A Bose mixture of 2 + 5 particles with masses 1 and 3

In the 3D continuum (ħ = 1), 2 bosons A of mass 1 and 5 bosons B of mass 3 attract through −g/r, with g = 3 for AA, 2 for BB and 1 for AB. Bound the lowest energy E at zero total momentum.

Final and intermediate bounds are rounded outwards (lower ones down, upper ones up). Gaps come from the printed bounds.

1. Sharing the kinetic energy. Give like pairs k = (pᵢ − pⱼ)/2, and unlike ones, with i in A, k = xpᵢ − ypⱼ, where x + y = 1. Each k is conjugate to its pair's separation, so if the kinetic energy is Σ ak², H is a sum of hydrogen atoms, each at least −g²/(4a). Let S and S′ be each species' sum of p², and ±Q its total momentum. Then Σ k² is (2S − Q²)/4 over AA, (5S′ − Q²)/4 over BB, and 5x²S + 2y²S′ + 2xyQ² over AB. Matching the kinetic energy fixes the three a. The best x below comes from a scan.
x = 1/2: (62/147)(2S − Q²)/4 + (2/49)(5S′ − Q²)/4 + (34/147)(5S/4 + S′/2 + Q²/2) = S/2 + S′/6,
so E ≥ −(3²/(62/147) + 10·2²/(2/49) + 10·1²/(34/147))/4 ≥ −261.2.
x = 3/4: (2/17)(2S − Q²)/4 + (2/17)(5S′ − Q²)/4 + (8/51)(45S/16 + S′/8 + 3Q²/8) = S/2 + S′/6,
so E ≥ −(3²/(2/17) + 10·2²/(2/17) + 10·1²/(8/51))/4 = −1921/16 ≥ −120.1.
x = 0.72: (409/2704)(2S − Q²)/4 + (305/2704)(5S′ − Q²)/4 + (10625/64896)(2.592S + 0.1568S′ + 0.4032Q²) = S/2 + S′/6,
so E ≥ −(3²/(409/2704) + 10·2²/(305/2704) + 10·1²/(10625/64896))/4 ≥ −118.9.

2. Local energy. For ψ > 0, E is at least the least Hψ/ψ (Barta). Take a product of e^(−cr) over pairs, with c = μg and μ the reduced mass. Every 1/r cancels, each pair leaves −c²/(2μ), and each angle leaves −w cos θ, with w the product of the corner's two c over its mass. Maximize each triangle's three angles together. With unit vectors eᵢ along the opposite sides, taken round the triangle, Σ wᵢ cos θᵢ = w₁w₂w₃(Σ 1/wᵢ² − |Σ eᵢ/wᵢ|²)/2. Drop the square, unless one 1/w outweighs the other two: then the maximum is on a line, the two larger w less the smallest. Here c = 3/2 for AA, 3 for BB and 3/4 for AB, and the pairs leave −9/4 − 10·3 − 10·(3/8) = −36.
Five triangles AAB: w = 9/8, 9/8, 3/16 give at most 9/8 + 9/8 − 3/16 ≤ 2.063
20 triangles ABB: w = 9/16, 3/4, 3/4 give at most ((3/4)·(3/4)/(9/16) + (3/4)·(9/16)/(3/4) + (3/4)·(9/16)/(3/4))/2 ≤ 1.063
Ten triangles BBB: w = 3, 3, 3 give at most 3·3/2 = 4.5
So E ≥ −36 − 5·2.063 − 20·1.063 − 10·4.5 ≥ −112.6.

3. Product states. Any state bounds E from above, by −V²/(4T) after the best dilation, where V is its attraction and T its kinetic energy less the centre of mass's. N particles of mass m add N(1/m − 1/17)⟨p²⟩/2 to T. Clouds from e^(−ar) and e^(−br) have ⟨1/r₁₂⟩ = ab(a² + 3ab + b²)/(a + b)³, which is 5a/8 at a = b. For e^(−ar²/2) and e^(−br²/2) it's 2√(ab/(π(a + b))). T is 16/17 of an A's ⟨p²⟩ plus 35/51 of a B's.
With A in e^(−4r) and B in e^(−9r), T = (16/17)·16 + (35/51)·81 = 1201/17 and V = 3·5·4/8 + 20·5·9/8 + 10·4·9·(4² + 3·4·9 + 9²)/13³ ≥ 153.59. So E ≤ −153.59²/(4·(1201/17)) ≤ −83.4.
With A in e^(−r²) and B in e^(−9r²/2), T = 1.5·((16/17)·2 + (35/51)·9) = 411/34 and V = (2/√π)(3·√1 + 20·√(9/2) + 10·√(18/11)) ≥ 65.692. So E ≤ −65.692²/(4·(411/34)) ≤ −89.2.

Result: −112.6 ≤ E ≤ −89.2. Relative to the trial state's total binding, 89.2, the gaps are 193% (shared kinetic energy at x = 1/2), 34.6% (shared kinetic energy at x = 3/4), 33.3% (shared kinetic energy at x = 0.72) and 26.2% (local energy). Alone, each species' energy is at least −N²(N − 1)mg²/16 (Hall–Post), or −9/4 − 75 in all, so mixing gains at least 11.9.

Second case. 2 bosons A of mass 1 and 5 bosons B of mass 3 attract through −g/r, with g = 1 for AA, 1 for BB and 4 for AB.

1. Sharing the kinetic energy.
x = 1/2: (62/147)(2S − Q²)/4 + (2/49)(5S′ − Q²)/4 + (34/147)(5S/4 + S′/2 + Q²/2) = S/2 + S′/6,
so E ≥ −(1²/(62/147) + 10·1²/(2/49) + 10·4²/(34/147))/4 ≥ −234.8.
x = 3/4: (2/17)(2S − Q²)/4 + (2/17)(5S′ − Q²)/4 + (8/51)(45S/16 + S′/8 + 3Q²/8) = S/2 + S′/6,
so E ≥ −(1²/(2/17) + 10·1²/(2/17) + 10·4²/(8/51))/4 = −2227/8 ≥ −278.4.
x = 0.54: (12106/32761)(2S − Q²)/4 + (1970/32761)(5S′ − Q²)/4 + (21250/98283)(1.458S + 0.4232S′ + 0.4968Q²) = S/2 + S′/6,
so E ≥ −(1²/(12106/32761) + 10·1²/(1970/32761) + 10·4²/(21250/98283))/4 ≥ −227.3.

2. Local energy. Here c = 1/2 for AA, 3/2 for BB and 3 for AB, and the pairs leave −1/4 − 10·(3/4) − 10·6 = −271/4.
Five triangles AAB: w = 3/2, 3/2, 3 give at most (3·(3/2)/(3/2) + 3·(3/2)/(3/2) + (3/2)·(3/2)/3)/2 = 3.375
20 triangles ABB: w = 9, 3/2, 3/2 give at most (9·(3/2)/(3/2) + 9·(3/2)/(3/2) + (3/2)·(3/2)/9)/2 = 9.125
Ten triangles BBB: w = 3/4, 3/4, 3/4 give at most 3·(3/4)/2 = 1.125
So E ≥ −271/4 − 5·3.375 − 20·9.125 − 10·1.125 = −2227/8 ≥ −278.4.

3. Product states. T is 16/17 of an A's ⟨p²⟩ plus 35/51 of a B's.
With A in e^(−4r) and B in e^(−5r), T = (16/17)·16 + (35/51)·25 = 1643/51 and V = 5·4/8 + 10·5·5/8 + 40·4·5·(4² + 3·4·5 + 5²)/9³ ≥ 144.58. So E ≤ −144.58²/(4·(1643/51)) ≤ −162.2.
With A in e^(−r²) and B in e^(−3r²/2), T = 1.5·((16/17)·2 + (35/51)·3) = 201/34 and V = (2/√π)(√1 + 10·√(3/2) + 40·√1.2) ≥ 64.391. So E ≤ −64.391²/(4·(201/34)) ≤ −175.3.

Result: −227.3 ≤ E ≤ −175.3. Relative to the trial state's total binding, 175.3, the gaps are 33.9% (shared kinetic energy at x = 1/2), 58.8% (shared kinetic energy at x = 3/4), 29.7% (shared kinetic energy at x = 0.54) and 58.8% (local energy). Alone, each species' energy is at least −N²(N − 1)mg²/16 (Hall–Post), or −1/4 − 75/4 in all, so mixing gains at least 156.3.

Third case. 2 bosons A of mass 1 and 5 bosons B of mass 3 attract through −g/r, with g = 1 for AA, 3 for BB and 1 for AB.

1. Sharing the kinetic energy.
x = 1/2: (62/147)(2S − Q²)/4 + (2/49)(5S′ − Q²)/4 + (34/147)(5S/4 + S′/2 + Q²/2) = S/2 + S′/6,
so E ≥ −(1²/(62/147) + 10·3²/(2/49) + 10·1²/(34/147))/4 ≥ −562.7.
x = 3/4: (2/17)(2S − Q²)/4 + (2/17)(5S′ − Q²)/4 + (8/51)(45S/16 + S′/8 + 3Q²/8) = S/2 + S′/6,
so E ≥ −(1²/(2/17) + 10·3²/(2/17) + 10·1²/(8/51))/4 = −3349/16 ≥ −209.4.
x = 0.8: (23/363)(2S − Q²)/4 + (15/121)(5S′ − Q²)/4 + (425/2904)(3.2S + 0.08S′ + 0.32Q²) = S/2 + S′/6,
so E ≥ −(1²/(23/363) + 10·3²/(15/121) + 10·1²/(425/2904))/4 ≥ −202.6.

2. Local energy. Here c = 1/2 for AA, 9/2 for BB and 3/4 for AB, and the pairs leave −1/4 − 10·(27/4) − 10·(3/8) = −143/2.
Five triangles AAB: w = 3/8, 3/8, 3/16 give at most 3/8 + 3/8 − 3/16 = 0.5625
20 triangles ABB: w = 9/16, 9/8, 9/8 give at most 9/8 + 9/8 − 9/16 ≤ 1.688
Ten triangles BBB: w = 27/4, 27/4, 27/4 give at most 3·(27/4)/2 ≤ 10.13
So E ≥ −143/2 − 5·0.5625 − 20·1.688 − 10·10.13 ≥ −209.4.

3. Product states. T is 16/17 of an A's ⟨p²⟩ plus 35/51 of a B's.
With A in e^(−4r) and B in e^(−13r), T = (16/17)·16 + (35/51)·169 = 6683/51 and V = 5·4/8 + 30·5·13/8 + 10·4·13·(4² + 3·4·13 + 13²)/17³ ≥ 282.34. So E ≤ −282.34²/(4·(6683/51)) ≤ −152.0.
With A in e^(−r²/2) and B in e^(−5r²), T = 1.5·(16/17 + (35/51)·10) = 199/17 and V = (2/√π)(√(1/2) + 30·√5 + 10·√(10/11)) ≥ 87.250. So E ≤ −87.250²/(4·(199/17)) ≤ −162.5.

Result: −202.6 ≤ E ≤ −162.5. Relative to the trial state's total binding, 162.5, the gaps are 246% (shared kinetic energy at x = 1/2), 28.9% (shared kinetic energy at x = 3/4), 24.7% (shared kinetic energy at x = 0.8) and 28.9% (local energy).